Proving the ground-state spin of a seven-site cluster with 15 bonds as a hopping varies

The seven sites have one orbital each, and the 15 bonds are 1–2–3–4–5–6, 1–3, 1–5, 1–6, 2–4, 2–5, 2–6, 2–7, 3–5, 3–6 and 4–6. The Hamiltonian is H = −t Σ hᵢⱼ + U Σ nᵢ↑nᵢ↓ + V Σ (nᵢ − 1)(nⱼ − 1), where hᵢⱼ = Σσ (c†ᵢσ cⱼσ + h.c.) hops along a bond. Here t = −1, U = 8 and V = 2 on the bonds, so energies are in units of |t|.

Let H(λ) be this Hamiltonian with the hopping on 1–2 and 2–4 multiplied by λ. E(S) is the finite model's lowest energy with five electrons and total spin S. Which spin is lowest at each point of 0.2 ≤ λ ≤ 0.8?

Lower bounds are rounded down, intervals where the spin is proved are rounded inwards, and those that contain a crossing outwards. Percentages come from the printed intervals.

Values on a grid prove nothing in between, but each E is a minimum of functions linear in λ, and so is concave. It therefore lies above the chord through any two lower bounds, between their points, and below the straight line ⟨H(λ)⟩ of any one trial state, whose slope is that state's hopping energy on the scaled bonds per unit λ. The lower bounds below come from verified Cholesky factorizations (the numbers of multiplets are 490 for S = 1/2 and 224 for S = 3/2; 0.3 s in all), and the lines from the lowest state at each point, rounded upwards.

λ | E(1/2) ≥ | line above E(1/2) | E(3/2) ≥ | line above E(3/2) | other spins ≥
0.2 | −4.8403 | −4.9228 + 0.4128λ | −4.8109 | −4.8917 + 0.4045λ | −4.4244
0.4 | −4.7704 | −4.8852 + 0.2875λ | −4.7597 | −4.7918 + 0.0805λ | −4.4827
0.45 | −4.7568 | −4.872 + 0.2564λ | −4.7584 | −4.7442 − 0.0313λ | −4.4987
0.5 | −4.7447 | −4.8572 + 0.2252λ | −4.7631 | −4.6837 − 0.1586λ | −4.5154
0.8 | −4.7063 | −4.727 + 0.026λ | −4.9429 | −4.1306 − 1.0152λ | −4.6270

The lines above E(3/2) from λ = 0.5 and 0.8 meet at λ ≈ 0.6457, at a height of −4.7861. The nearest rival chord, under E(1/2), is at −4.7261 there and clears both ends too, so S = 3/2 on that whole interval. Between λ = 0.4 and 0.45, the chord under E(3/2) minus the line −4.8852 + 0.2875λ above E(1/2) goes from 0.0105 to −0.002575, which gives S = 1/2 from 0.4 up to 0.440. Between λ = 0.45 and 0.4, the chord under E(1/2) minus the line −4.7442 − 0.0313λ above E(3/2) goes from 0.001485 to −0.01368, which gives S = 3/2 from 0.45 down to 0.4452. The points were chosen one at a time, each near the middle of a long stretch that was still open. Using every interval's chords and the lines from its two ends, they decide this much:

point added | proved | share of the range left open
0.2 and 0.8 | S = 1/2 on (0.2, 0.246); S = 3/2 on (0.61, 0.8) | 61%
0.5 | S = 1/2 on (0.2, 0.315); S = 3/2 on (0.462, 0.8) | 25%
0.4 | S = 1/2 on (0.2, 0.432); S = 3/2 on (0.456, 0.8) | 4.0%
0.45 | S = 1/2 on (0.2, 0.4422); S = 3/2 on (0.4452, 0.8) | 0.50%

The doublet and the quartet cross somewhere in 0.4422 ≤ λ ≤ 0.4452. At λ = 0.45 their lines' slopes are 0.2564 and −0.0313, so raising λ favours the quartet.